Testing the textbook uncertainty estimate for a linear-plus-cubic potential on the line

(a) A particle on the line has H = −d²/dx² + V with V = |x|³ + 9|x| (ħ²/2m = 1). E₀ is its lowest energy. The kinetic energy here is at least (1/4)/⟨x²⟩. Let C be the minimum over s > 0 of F = 1/(4s²) + V(s). Prove or refute the claim E₀ ≥ C.
(b) E₀ is its lowest energy among odd states. The kinetic energy here is at least (9/4)/⟨x²⟩. Let C be the minimum over s > 0 of F = 9/(4s²) + V(s). The rest is as in (a).

Bounds, including those on C, are rounded outwards (lower ones down, upper ones up). Gaps and percentages come from the rounded numbers as printed.

(a) The ground state has no node, so work among even states. By symmetry all formulas are written for x > 0.

Jensen's inequality would settle it if V were convex in x², but 9x is concave in it. Here F = s³ + 9s + 1/(4s²), and
  s²(F − 83/16) = s⁵ + 9s³ − 83s²/16 + 1/4 = (s − 3/8)²(s³ + 3s²/4 + 603s/64 + 227/128) + 21s/4096 + 5/8192 ≥ 0
while F(2/5) = 8/125 + 18/5 + 25/16 = 10453/2000 < 5.23. So C is at most that, and at least 83/16 > 5.18.

The state ψ = e^(−a²x²/2) has ⟨xⁿ⁺²⟩/⟨xⁿ⟩ = (n + 1)/(2a²) and ⟨x⟩ = 1/(√π·a), and kinetic energy a²/2. So ⟨H⟩ = a²/2 + 1/(√π·a³) + 9/(√π·a), which has a minimum near a = 1.78, and a = 5/3 gives E₀ ≤ 25/18 + 27/(125√π) + 27/(5√π) < 4.56. That is less than C, so the claim is false.

A valid lower bound. For real W(x), integrating ‖ψ′ + Wψ‖² by parts gives H = A†A + U, with A = d/dx + W and U = V + W′ − W² (W(0) = 0 leaves no boundary term). As A†A ≥ 0, E₀ ≥ inf U, and a number lies under U if the difference can be written with no negative term. With W = ax, U = x³ − a²x² + 9x + a, and inf U is largest near a = 2.45. For W = 7x/3,
  W′ = 7/3 and W² = 49x²/9
  U = x³ − 49x²/9 + 9x + 7/3
  U − 7/3 = x³ − 49x²/9 + 9x = x(x − 3)² + 5x²/9 ≥ 0
so E₀ ≥ 7/3 > 2.33.

So 2.33 ≤ E₀ ≤ 4.56, a gap of 49% of the zero-point energy. Numerically (uncertified) E₀ ≈ 4.521. On the same scale the lower bound misses it by 48%, and the upper by 0.86%. C ≈ 5.205 lies above the numerical E₀ by 15% of that scale.

(b) Writing ψ = xf(|x|) makes f a radial function in 3 dimensions, with ∇²f = f″ + 2f′/x and weight x². Below, x stands for |x|.

Jensen's inequality would settle it if V were convex in x², but 9x is concave in it. Here F = s³ + 9s + 9/(4s²), and
  s²(F − 357/32) = s⁵ + 9s³ − 357s²/32 + 9/4 = (s − 3/4)²(s³ + 3s²/2 + 32s/3 + 4) + s³/48 ≥ 0
while F(3/4) = 27/64 + 27/4 + 4 = 715/64 < 11.18. So C is at most that, and at least 357/32 > 11.15.

The state f = e^(−a²x²/2) has ⟨xⁿ⁺²⟩/⟨xⁿ⟩ = (n + 3)/(2a²) and ⟨x⟩ = 2/(√π·a), and kinetic energy 3a²/2. So ⟨H⟩ = 3a²/2 + 4/(√π·a³) + 18/(√π·a), which has a minimum near a = 1.62, and a = 3/2 gives E₀ ≤ 27/8 + 32/(27√π) + 12/√π < 10.82. That is less than C, so the claim is false.

A valid lower bound. For real W(x), integrating ‖f′ + Wf‖² by parts gives H = A†A + U, with A = d/dx + W and U = V + div W − W², where div W = W′ + 2W/x (it is enough to treat f that vanish near x = 0). With W = bx + a, U = x³ − b²x² + (9 − 2ab)x + 3b − a² + 2a/x, and inf U is largest near a = 0.423 and b = 2.15. For W = 21x/10 + 1/2,
  div W = 63/10 + 1/x and W² = 441x²/100 + 21x/10 + 1/4
  U = x³ − 441x²/100 + 69x/10 + 121/20 + 1/x
  x(U − 262/25) = x⁴ − 441x³/100 + 69x²/10 − 443x/100 + 1 = (x − 5/8)²[(x − 79/50)² + 2519/40000] + 23x/6400 + 1/4096 ≥ 0
so E₀ ≥ 262/25 = 10.48.

So 10.48 ≤ E₀ ≤ 10.82, a gap of 3.2% of the height above the bottom of the well. Numerically (uncertified) E₀ ≈ 10.724. On the same scale the lower bound misses it by 2.3%, and the upper by 0.90%. C ≈ 11.172 lies above the numerical E₀ by 4.2% of that scale.